Delsarte–Yudin bounds for 22 particles on the sphere S³ with the flat-topped repulsion exp(−r³)

N = 22 classical particles lie on the unit sphere in ℝ⁴, and r is the chord between two. The energy E sums exp(−r³) over all 231 pairs, and E₀ is its minimum. Particles may coincide.

Bounds are rounded outwards (lower ones down, upper ones up). Gaps and the slack on the trial come from the printed bounds.

Write exp(−r³) as f(t), with t = x·y = 1 − r²/2. The zonal polynomials of S³ are P₁ = t, P₂ = (4t² − 1)/3, P₃ = 2t³ − t, P₄ = (16t⁴ − 12t² + 1)/5, P₅ = (16t⁵ − 16t³ + 3t)/3, … By the addition theorem, each structure factor S_k = 1 + (1/11) Σ_pairs P_k(t) is a sum of squares. For h = Σ c_k P_k,
E = 242 c₀ − 11 h(1) + Σ_pairs (f − h) + 11 Σ_(k≥1) c_k S_k,
so E₀ ≥ 242 c₀ − 11 h(1) if h ≤ f and c₁, c₂, … ≥ 0. Numerically f = 0.186 + 0.432 P₁ + 0.376 P₂ + 0.135 P₃ − 0.0267 P₄ − 0.0551 P₅ − 0.0300 P₆ + … The negative P₄ term rules out h = f.

Linear programs find h, and interval arithmetic proves h ≤ f. The dual optimum (uncertified) gives a particle w partners at each contact point t, and its first negative S_k shows the least degree worth trying next.
degree | t (w) with w ≥ 0.01 | f(t) | lower bound | next S_k ≤ −0.002 (k ≤ 20) | seconds
1 | −0.048 (21) | 0.048 | 11.1 | S₂ = −5.9 | 0.03
2 | −1 (4), 0.175 (17) | 0.0003, 0.12 | 22.50 | S₃ = −5.8 | 0.04
3 | −0.748 (5.4), 0.126 (14.3), 1 (1.2) | 0.001, 0.099, 1 | 29.387 | S₆ = −0.16 | 0.04
6 | −0.734 (5.6), 0.138 (14.2), 1 (1.2) | 0.002, 0.104, 1 | 29.391 | – | 0.04

The best of 300 descents puts the particles on 10 sites, to within r = 0.02: 2 sites holding 3 and 8 sites holding 2. Pairs of sites lie at t = −1 (×1), −0.800 (×8), −0.365 (×4), 0 (×16), 0.165 (×8), 0.318 (×8). Its S_k start 0, 0.026, 0, 5.0, 2.7, 1.5. Its verified energy gives 29.391 ≤ E₀ ≤ 30.081. Random positions average 42.88, so the correlation energy (the amount that the upper bound saves) is 12.80. Relative to the correlation energy, the gap is 148% at degree 1, 59% at 2, 5.4% at 3 and 5.4% at 6.

A short certificate is exactly
h = 0.1666 + 0.388 P₁ + 0.328 P₂ + 0.116 P₃,
with h ≤ f proved on 16 subintervals. It has h(1) = 0.9986 against f(1) = 1, so E₀ ≥ 29.332. Its slack on the trial is 0.749. From unrounded values, S₂ supplies 12.5% of that. The table shares out the rest, assigning the trial's pairs to the nearest local minimum of f − h.
t | P₁, P₂, P₃ | f | h | pairs | share of slack
−0.753 | −0.753, 0.423, −0.101 | 0.0014 | 0.0014 | 57 | 25.9%
0.126 | 0.126, −0.312, −0.122 | 0.0992 | 0.0989 | 160 | 59.0%
1 | 1, 1, 1 | 1.0000 | 0.9986 | 14 | 2.6%

The same h gives E₀ ≥ 0.0833N² − 0.4993N for every N.
N | lower | trial's sites × occupancy | upper
20 | 23.334 | 10×2 | 23.832
21 | 26.250 | 10×2 + 1×1 | 26.922
22 | 29.332 | 2×3 + 8×2 | 30.081
23 | 32.581 | 11×2 + 1×1 | 33.325
24 | 35.997 | 12×2 | 36.674

Must particles come close? If all pairs have r ≥ r₀, h ≤ f is only needed there, and degree 20 gives E ≥ 29.503 for r₀ = 0.1, E ≥ 29.790 for r₀ = 0.2 and E ≥ 30.264 for r₀ = 0.3. The last exceeds the upper bound, so every ground state has a pair with r < 0.3.